Lattice gas on the hyperoctagon lattice, with V₁, V₂, V₃, V₄ and V₄′

The infinite hyperoctagon lattice has sites (1,0,−1), (0,0,0), (−1,1,0), (0,−1,1), repeated with periods (2,2,2), (2,−2,2) and (−2,2,2), with metric R² = x² + y² + z². Each site has an occupation n = 0 or 1, and H = Σ V nᵢnⱼ, counting each pair once, with couplings labelled by symmetry class.

class | R² | example | pairs per site
1 | 2 | (0,0,0) to (−1,1,0) | 3/2
2 | 6 | (2,1,−1) to (0,0,0) | 3
3 | 10 | (0,0,0) to (3,1,0) | 3
4 | 12 | (0,0,0) to (−2,2,2) | 3
4′ | 12 | (0,0,0) to (2,2,2) | 1

Bound the least energy per site E₀ at each density θ from 0 to 1/2, for (V₁, V₂, V₃, V₄, V₄′) = (8, 4, 1, −2, −1), (8, −2, 3, −2, −1) and (20, 5, 4, 1, −3).

With spatial averages θ = ⟨n⟩ and P = ⟨nᵢnⱼ⟩, the energy per site is E = (3/2)V₁P₁ + 3V₂P₂ + 3V₃P₃ + 3V₄P₄ + V₄′P₄′. An inequality that holds in every state of a small cluster can be averaged over all the cluster's symmetry images. That makes it a linear constraint on these moments in any configuration, periodic or not. Below, a, b, c, … are the values on a cluster's sites, in order, and brackets give the classes of their pairs. Coexisting domains of two structures attain the chord between their points (θ, E). Kanamori's method proves a chord to be E₀ by writing E minus the chord as a sum of nonnegative terms.

For (8, 4, 1, −2, −1), E = 12P₁ + 12P₂ + 3P₃ − 6P₄ − P₄′. A search of periodic cells suggests these structures, with moments (θ, P₁, P₂, P₃, P₄, P₄′):
I: the empty lattice; (0, 0, 0, 0, 0, 0); E = 0
II: particles only where x + y ≡ 3 mod 4 (4-site cell, space group R32); (1/4, 0, 0, 0, 1/4, 1/4); E = −7/4
III: particles only where x ≡ 1 mod 2 (4-site cell, space group F222); (1/2, 1/6, 1/6, 1/6, 1/2, 1/2); E = 1

On the pair a (0,0,0), b (−2,2,2) [in class 4], L₁ = ⟨a(1−b)⟩ = θ − P₄ ≥ 0.
On (0,0,0), (2,2,2) [in class 4′], L₂ = ⟨b(1−a)⟩ = θ − P₄′ ≥ 0.
Chord I–II is exact, as E + 7θ = 6L₁ + L₂ + 12P₁ + 12P₂ + 3P₃ ≥ 0.
On the triangle a (0,0,0), b (−1,1,0), c (1,−1,2) [ab in class 1; ac in 2; bc in 4], the integer N = a−b+c has ⟨N⟩ = θ and ⟨N²⟩ = 3θ − 2P₁ + 2P₂ − 2P₄, so N(N−1) ≥ 0 gives L₃ = θ − P₁ + P₂ − P₄ ≥ 0.
On (1,−1,−2), (0,0,0), (3,1,0) [ab in 2; bc in 3; ac in 4], (b+c−a)(b+c−a−1) ≥ 0 gives L₄ = θ − P₂ + P₃ − P₄ ≥ 0.
On the centred triangle a (1,0,−1), b (0,0,0), c (−1,1,0), d (0,−1,1) [ab, bc, bd in 1; ac, ad, cd in 2], N = a+b+c+d has ⟨N⟩ = 4θ and ⟨N²⟩ = 4θ + 6P₁ + 6P₂, so (N−1)(N−2) ≥ 0 gives L₅ = 1 − 4θ + 3P₁ + 3P₂ ≥ 0.
Chord II–III is exact, as E − (11θ − 9/2) = (3/2)L₁ + L₂ + (3/2)L₃ + 3L₄ + (9/2)L₅ ≥ 0.

So at chemical potential μ the ground state has θ = 1/4 for −7 < μ < 11. A linear program at fixed θ also bounds E₀, starting from the range that the one-site moment leaves each term alone (Fréchet's inequalities). The table gives its bound at the θ of II and III as larger clusters are admitted, and the worst gap there, relative to the 4 by which III beats a random arrangement with the same θ, which has E = 5.

θ | 1/4 | 1/2 | gap
each term alone (Fréchet) | −7/4 | −7/2 | 113%
plus L on ≤ 3 sites | −7/4 | −7/2 | 113%
plus L on ≤ 4 sites | −7/4 | 1 | 0

For (8, −2, 3, −2, −1), E = 12P₁ − 6P₂ + 9P₃ − 6P₄ − P₄′. The candidates are:
I: θ = 0, E = 0
II: θ = 1/4, E = −7/4
IV: particles only where 2x + y ≡ 0, 1 mod 4 (8-site cell, space group P4₃32); (1/2, 0, 1/2, 0, 0, 0); E = −3

Chord I–II is exact, as E + 7θ = L₂ + 6L₄ + 12P₁ + 3P₃ ≥ 0.
On (0,0,0), (3,1,0), (1,−1,2) [ac in 2; ab in 3; bc in 4′], (a+b−c)(a+b−c−1) ≥ 0 gives L₆ = θ − P₂ + P₃ − P₄′ ≥ 0.
On the tetrahedron a (1,0,−1), b (2,1,−1), c (0,0,0), d (−1,1,0) [ab, ac, cd in 1; ad, bc in 2; bd in 3], N = a+b+c+d has ⟨N⟩ = 4θ and ⟨N²⟩ = 4θ + 6P₁ + 4P₂ + 2P₃, so (N−1)(N−2) ≥ 0 gives L₇ = 1 − 4θ + 3P₁ + 2P₂ + P₃ ≥ 0.
Chord II–IV is exact, as E − (−5θ − 1/2) = 6L₄ + L₆ + (1/2)L₇ + (21/2)P₁ + (3/2)P₃ ≥ 0.
So θ = 1/4 for −7 < μ < −5. At θ = 1/2 the linear program's bound, with Fréchet's inequalities always kept, drops from −3 to −6 without L₄, −7/2 without L₆ and −19/6 without L₇. No other single L matters there.

For (20, 5, 4, 1, −3), E = 30P₁ + 15P₂ + 12P₃ + 3P₄ − 3P₄′. The candidates are:
I: θ = 0, E = 0
V: particles only at (4,3,−3), (2,5,−1), (0,0,0), (7,1,0), (0,7,1), (5,−1,2), (2,2,2), (−3,4,3), (3,−3,4), (4,4,4), (−1,2,5), (1,0,7), with periods (6,6,6), (6,−6,6), (−6,6,6) (108-site cell, space group I4₁32); (1/9, 0, 0, 0, 0, 1/9); E = −1/3
VI: particles only where x − z ≡ 0 mod 6 (12-site cell, space group F222); (1/6, 0, 0, 0, 1/18, 1/6); E = −1/3
II: θ = 1/4, E = 0
IV: θ = 1/2, E = 15/2

Chord I–V is exact, as E + 3θ = 3L₂ + 30P₁ + 15P₂ + 12P₃ + 3P₄ ≥ 0.
On a (1,0,−1), b (2,1,−1), c (0,0,0), d (−1,1,0), e (0,−1,1), f (−1,2,1), g (1,−1,2), k (2,2,2) [ab, ac, cd, ce, df, eg in 1; ad, ae, bc, cf, cg, de in 2; ag, bd, bk, ef, fk, gk in 3; af, be, dg in 4; ck in 4′; ak, bf, bg, dk, ek, fg in a further class 5, with R² = 14], N = a+b+2c+d+e+f+g−k has ⟨N⟩ = 7θ and ⟨N²⟩ = 11θ + 18P₁ + 18P₂ + 6P₄ − 4P₄′, so (N−1)(N−2) ≥ 0 gives L₈ = 1 − 5θ + 9P₁ + 9P₂ + 3P₄ − 2P₄′ ≥ 0.
Chord V–VI is not proved: E + 3/7 = (15/7)L₂ + (3/7)L₈ + (183/7)P₁ + (78/7)P₂ + 12P₃ + (12/7)P₄ ≥ 0 falls 2/21 short, at moments (1/7, 0, 0, 0, 0, 1/7) for which no structure was found.
Chord VI–II is exact, as E − (4θ − 1) = L₂ + L₈ + 21P₁ + 6P₂ + 12P₃ ≥ 0.
On a (1,0,−1), b (2,1,−1), c (0,0,0), d (3,1,0), e (0,−1,1), f (1,−1,2), add these lines, whose means follow the arrows:
  −(a + b + c + e) → −4θ
  ab + ac + bd + ce + ef → 5P₁
  ae + bc → 2P₂
  af + cd → 2P₃
  be → P₄
  −df → −P₄′
Over 2⁶ states the least sum is −1, so L₉ = 1 − 4θ + 5P₁ + 2P₂ + 2P₃ + P₄ − P₄′ ≥ 0.
Chord II–IV is exact, as E − (30θ − 15/2) = (9/2)L₇ + 3L₉ + (3/2)P₁ + (3/2)P₃ ≥ 0.
So θ = 1/4 for 4 < μ < 30. This leaves out the structures next to an unproved chord. At θ = 1/2 the linear program's bound drops from 15/2 to 25/4 without L₇. No other single L matters there.

The searches whose results were kept took 0.4 s, with candidate clusters and inequalities already listed.